Onsager's lower bound for Bi²⁶⁺

The bismuth ion Bi²⁶⁺ has 57 electrons and a fixed nucleus, with H = Σᵢ(−½∇ᵢ² − 83/rᵢ) + W (continuum, nonrelativistic, atomic units), where W sums 1/rᵢⱼ over 1596 pairs. Bound its lowest energy E by replacing W with a one-electron potential.

Bounds are rounded outwards (lower ones down, upper ones up). Gaps and percentages come from the printed numbers.

The Hartree–Fock determinant [Kr] 4d¹⁰ 4f¹¹ ⁴I° gives E ≤ −19801. Its repulsion, 5898, is a spherical Hartree energy of 6237 less X = 339 for exchange and self-interaction. Dropping W leaves hydrogenic shells with 2, 8, 18 and 29 electrons, so E ≥ −83²(2/2 + 8/8 + 18/18 + 29/32) ≥ −26911.

Smear each electron into a unit cloud ∝ exp(−|x − xᵢ|²/s²). By Newton's theorem two clouds repel by at most 1/rᵢⱼ, and the 57 clouds minus any screening charge σ have positive Coulomb energy, a square that we drop. If σ is a sum of Gaussians with charges q and radii a,

W ≥ Σᵢu(rᵢ) − D,  u(r) = Σq erf(r/√(a² + s²))/r − 1/(√(2π)s),  D = ΣΣqq′/√(π(a² + a′²)).

The electrons are now independent, so E is at least the sum of the 57 lowest levels of −½∇² − 83/r + u, less D. One Gaussian, with q = 47.9, a = 0.17 and s = 0.05, makes u = 47.9 erf(r/√0.0314)/r − 1/(0.05√(2π)) and D = 47.9²/(0.17√(2π)) ≤ 5384.34. Sturm counts bound the levels from below, per electron: 1s² −3148.87, 2s² −582.47, 2p⁶ −577.45, 3s² −161.38, 3p⁶ −154.22, 3d¹⁰ −138.11, 4s² −72.22, 4p⁶ −68.59, 4d¹⁰ −60.94, 4f¹¹ −48.77, so E ≥ −15258.41 − 5384.34 ≥ −20643.

Mean radii run from 0.018 to 0.41, so let each electron take, at each r, the allowed s that makes u largest. Each row refits the parameters (the first four rows start from the later ones), and its gap is measured from −19801.

Gaussians in σ | total charge | allowed widths | E ≥ | gap | gap/X | seconds
1 | 47.9 | 0.05 | −20643 | 842 | 2.48 | 0.8
4 | 57.13 | 0.042 | −20392 | 591 | 1.74 | 0.9
4 | 57 | 0.025, 0.075 | −20212 | 411 | 1.21 | 1
4 | 57.03 | 0.021, 0.046, 0.1 | −20166 | 365 | 1.08 | 1
1 | 47.1 | all | −20486 | 685 | 2.02 | 0.5
2 | 55.8 | all | −20154 | 353 | 1.04 | 0.6
3 | 56.6 | all | −20126 | 325 | 0.959 | 2
4 | 56.7 | all | −20124 | 323 | 0.953 | 3

Of the first row's gap, more Gaussians alone remove 30%, free widths alone 19%, and both 62%.

With the single width 0.042, (q, a) = (0.83, 0.044), (5.1, 0.055), (16.5, 0.12), (34.7, 0.34) gives D ≤ 5887.29 and, per electron, the lower bounds 1s² −3099.08, 2s² −557.15, 2p⁶ −546.25, 3s² −157.45, 3p⁶ −149.63, 3d¹⁰ −132.04, 4s² −60.45, 4p⁶ −56.76, 4d¹⁰ −49.22, 4f¹¹ −38.84, so E ≥ −14503.94 − 5887.29 ≥ −20392.

The last row's (q, a) = (1.6, 0.017), (6.1, 0.05), (15.9, 0.13), (33.1, 0.34) gives D ≤ 6101.52 (the unrounded sum of self-energies near 60.1, 297, 776, 1286 and cross terms near 209, 219, 176, 786, 663, 1631). At a few radii, with one term for each Gaussian and the smeared electron's self-energy last, adding the terms as rounded:

r | best s | u(r) | screened charge 83 − ru
0.01 | 0.012 | 81 + 132 + 137 + 110 − 33 = 427 | 78.7
0.02 | 0.015 | 63 + 126 + 136 + 110 − 27 = 408 | 74.8
0.05 | 0.024 | 31.5 + 97.3 + 129.5 + 108.8 − 16.6 = 350.5 | 65.5
0.1 | 0.038 | 16.0 + 59.5 + 111.9 + 106.1 − 10.5 = 283.0 | 54.7
0.2 | 0.064 | 8.0 + 30.5 + 75.5 + 97.0 − 6.2 = 204.8 | 42.0
0.5 | 0.15 | 3.20 + 12.20 + 31.79 + 62.42 − 2.66 = 106.95 | 29.5
1 | 0.38 | 1.60 + 6.10 + 15.89 + 32.92 − 1.05 = 55.46 | 27.5

Its lowest levels, beside those of the bare nucleus:

subshell | electrons | −83²/2n² | level ≥ | running sum
1s | 2 | −3445 | −3033.98 | −6067.96
2s | 2 | −861 | −541.91 | −7151.78
2p | 6 | −861 | −524.97 | −10301.60
3s | 2 | −383 | −153.23 | −10608.06
3p | 6 | −383 | −144.85 | −11477.16
3d | 10 | −383 | −128.83 | −12765.46
4s | 2 | −215 | −55.83 | −12877.12
4p | 6 | −215 | −52.00 | −13189.12
4d | 10 | −215 | −44.81 | −13637.22
4f | 11 | −215 | −35.00 | −14022.22

So E ≥ −14022.22 − 6101.52 ≥ −20124, and the gap of 323 is 1.6% of the upper bound's size and 5.5% of the repulsion. Deleting each Gaussian in turn, without refitting, costs 60, 374, 1019 and 1433.

Evaluating each step in the determinant splits the gap (uncertified):

source | first row | last row
smearing | 359 | 141
square: clouds about their spherical mean | 236 | 178
square: that mean minus σ | 213 | 1
the rest: orbital relaxation, mesh and rounding | 34 | 3

The hole energy, u minus the potential of σ, stands in for exchange. Per electron:

orbital | ⟨r⟩ | s there | exchange | hole energy | ratio
1s | 0.018 | 0.014 | −29.1 | −44.4 | 1.5
2s | 0.077 | 0.031 | −12.1 | −21.0 | 1.7
2p | 0.065 | 0.028 | −12.0 | −23.3 | 1.9
3s | 0.19 | 0.061 | −6.08 | −11.1 | 1.8
3p | 0.18 | 0.058 | −5.95 | −11.7 | 2.0
3d | 0.16 | 0.053 | −5.80 | −12.3 | 2.1
4s | 0.41 | 0.12 | −3.18 | −5.81 | 1.8
4p | 0.41 | 0.12 | −3.02 | −5.87 | 1.9
4d | 0.41 | 0.12 | −2.75 | −5.83 | 2.1
4f | 0.39 | 0.11 | −2.47 | −5.69 | 2.3

Summed over the determinant's electrons, hole energies overshoot exchange by 31, 86, 110 and 89 in shells n = 1, 2, 3 and 4. The gap is 9.7 times the 4f orbital's binding energy, 33.2, far too coarse for ionization energies.